Ground-state bootstrap of a star of quartic oscillators

On the whole of ℝ⁴, with ħ = 1, H = ½(p_x² + p_y² + p_z² + p_w²) + V and
  V = (x² + y² + z² + w²) + (x⁴ + y⁴ + z⁴ + w⁴) + 0.5(x − w)² + (x²y² + x²z²).
Bound the ground energy E₀ on both sides.

Bounds, including derived ones, are rounded outwards (lower ones down, upper ones up). Widths and growth factors come from the printed numbers, and keep two significant digits.

Expanded, V = x⁴ + x²y² + x²z² + y⁴ + z⁴ + w⁴ + 1.5x² − xw + y² + z² + 1.5w². The ground state is invariant under z → −z, y → −y, (x, w) → (−x, −w) and (y, z) → (z, y). The partial derivatives of V are
  V_x = 4x³ + 2xy² + 2xz² + 3x − w
  V_y = 2x²y + 4y³ + 2y
  V_z = 2x²z + 4z³ + 2z
  V_w = 4w³ − x + 3w
Stationarity, ⟨[H, O]⟩ = 0, gives
  O = xp_x: ⟨p_x²⟩ = 4⟨x⁴⟩ + 2⟨x²y²⟩ + 2⟨x²z²⟩ + 3⟨x²⟩ − ⟨xw⟩
  O = yp_y: ⟨p_y²⟩ = 2⟨x²y²⟩ + 4⟨y⁴⟩ + 2⟨y²⟩
  O = wp_w: ⟨p_w²⟩ = 4⟨w⁴⟩ − ⟨xw⟩ + 3⟨w²⟩
  O = xp_w − wp_x: −4⟨x³w⟩ − 2⟨xy²w⟩ − 2⟨xz²w⟩ + 4⟨xw³⟩ − ⟨x²⟩ + ⟨w²⟩ = 0
So E₀ = ⟨ε⟩, with ε = 3x⁴ + 3x²y² + 3x²z² + 3y⁴ + 3z⁴ + 3w⁴ + 3x² − 2xw + 2y² + 2z² + 3w².

Every state has ⟨O†O⟩ ≥ 0, and the ground state also has ⟨O†[H, O]⟩ ≥ 0, as O cannot lower its energy. For O = ∂_x + W, with a polynomial W, these are ⟨P⟩ ≥ 0 and ⟨N⟩ ≥ 0, where
  P = xV_x + W² − W_x, N = ½V_xx − 2WV_x + 0.5|∇W|², and likewise in the other variables.

From below:
  O = ∂_x + 2.2x − 0.2w: P₁ = 4x⁴ + 2x²y² + 2x²z² + 7.84x² − 1.88xw + 0.04w² − 2.2
  O = ∂_y + 1.9y: P₂ = 2x²y² + 4y⁴ + 5.61y² − 1.9
  O = ∂_z + 1.9z: P₃ = 2x²z² + 4z⁴ + 5.61z² − 1.9
  O = ∂_w − 0.2x + 2w: P₄ = 4w⁴ + 0.04x² − 1.8xw + 7w² − 2
  ε − 0.5P₁ − 0.5P₂ − 0.5P₃ − 0.5P₄ = x⁴ + x²y² + x²z² + y⁴ + z⁴ + w⁴ − 0.94x² − 0.16xw − 0.805y² − 0.805z² − 0.52w² + 4
This equals 3.55 + vᵀGv, where the positive pivots of G's Gaussian elimination show that it is a sum of squares:
  v = (w², z², y², xw, x², 1), G = [1, 0, 0, 0, −0.2, −0.26; 0, 1, 0, 0, 0.5, −0.4025; 0, 0, 1, 0, 0.5, −0.4025; 0, 0, 0, 0.4, 0, −0.08; −0.2, 0.5, 0.5, 0, 1, −0.47; −0.26, −0.4025, −0.4025, −0.08, −0.47, 0.45], pivots ≈ 1.0, 1.0, 1.0, 0.40, 0.46, 0.011
Hence E₀ ≥ 3.55.

From above:
  O = ∂_x + 2.7x: N₅ = −21.6x⁴ − 10.8x²y² − 10.8x²z² − 10.2x² + 5.4xw + y² + z² + 5.145
  O = ∂_y + 2.5y: N₆ = −10x²y² − 20y⁴ + x² − 4y² + 4.125
  O = ∂_z + 2.5z: N₇ = −10x²z² − 20z⁴ + x² − 4z² + 4.125
  O = ∂_w + 2.6w: N₈ = −20.8w⁴ + 5.2xw − 9.6w² + 4.88
  −ε − 0.19N₅ − 0.22N₆ − 0.22N₇ − 0.21N₈ = 1.104x⁴ + 1.252x²y² + 1.252x²z² + 1.4y⁴ + 1.4z⁴ + 1.368w⁴ − 1.502x² − 0.118xw − 1.31y² − 1.31z² − 0.984w² − 3.81735
This equals −4.72 + vᵀGv:
  v = (w², z², y², xw, x², 1), G = [1.368, 0, 0, 0, −0.1, −0.492; 0, 1.4, 0, 0, 0.626, −0.655; 0, 0, 1.4, 0, 0.626, −0.655; 0, 0, 0, 0.2, 0, −0.059; −0.1, 0.626, 0.626, 0, 1.104, −0.751; −0.492, −0.655, −0.655, −0.059, −0.751, 0.90265], pivots ≈ 1.4, 1.4, 1.4, 0.20, 0.54, 0.020
Hence E₀ ≤ 4.72.

Give weight 1 to x, y, z and w and weight 2 to each momentum. Both conditions, for all O up to a total weight, and stationarity, for products of two such O, form a semidefinite program in the moments. Its least and greatest ⟨H⟩ bound E₀, and its duals are checked exactly. The width between the bounds is relative to the zero-point energy, E₀ − min V ≈ 4.01.

constraints | free moments | lower | upper | width | seconds
⟨V⟩ with position moments only | 14 | 0 | none | — | 0.04
weight 2, without ⟨O†[H, O]⟩ ≥ 0 | 13 | 3.60 | none | — | 0.08
weight 2 (19 operators) | 13 | 3.60 | 4.65 | 0.26 | 0.1
weight 3 (55 operators) | 38 | 4.0123 | 4.044 | 0.0079 | 0.4
weight 4 (140 operators) | 88 | 4.0141563 | 4.01440 | 6.1×10⁻⁵ | 2
weight 5 (316 operators) | 197 | 4.01416226 | 4.01416239 | 3.2×10⁻⁸ | 24

Trial states give E₀ ≤ 4.025 (Hartree product) and E₀ ≤ 4.01416231 (15 oscillator states a variable). The bootstrap's upper bound passes the first at weight 4.

With constraints left out at weight 4, each bound's distance from the opposite end of the best interval, [4.01416226, 4.01416231], grows by the factor in brackets:

restriction | lower | upper
no product of two momenta | 4.014113 (×8.2) | 4.01441 (×1.0)
no O above weight 2 mixes variables | 4.0114 (×460) | 4.0213 (×30)
⟨O†O⟩ only without momenta | 3.68 (×56000) | 4.060 (×190)
no O of weight 4 acts on x | 4.01373 (×72) | 4.0227 (×36)
no O of weight 4 acts on y or z | 4.0130 (×190) | 4.033 (×79)

The same constraints bound other means. The further columns are uncertified.

mean of | certified at weight 4 | a loose optimum at weight 2, without ⟨O†[H, O]⟩ ≥ 0 | Hartree product state
x² | [0.20349, 0.20358] | 0.2283 | 0.20
y² | [0.22576, 0.22590] | 0.27 | 0.23
w² | [0.21711, 0.21721] | 0.25 | 0.22
x²y² | [0.04463, 0.04471] | 0.061 | 0.045
z²w² | [0.04899, 0.04909] | 0.068 | 0.049
x⁴ | [0.11827, 0.11838] | 0.05211 | 0.12
p_x² | [1.24415, 1.24433] | 1.11 | 1.25

The loose optimum has ⟨x⁴⟩/⟨x²⟩² = 1.00, as if |x| took a single value, while the true ratio is in [2.853, 2.859]. O = 0.74x + w − 0.04x³ − 0.01x²w − 0.02xy² − 0.02xz² has zero mean, ⟨O[H, O]⟩ ≤ 0.748 and ⟨O²⟩ ≥ 0.344, so E₁ − E₀ ≤ 2.175 (diagonalization gives 2.169). The harmonic approximation min V + ½Σω, with min V ≈ 0 and ω ≈ 1.41, 1.41, 1.41, 2, gives 3.115, which is provably too low.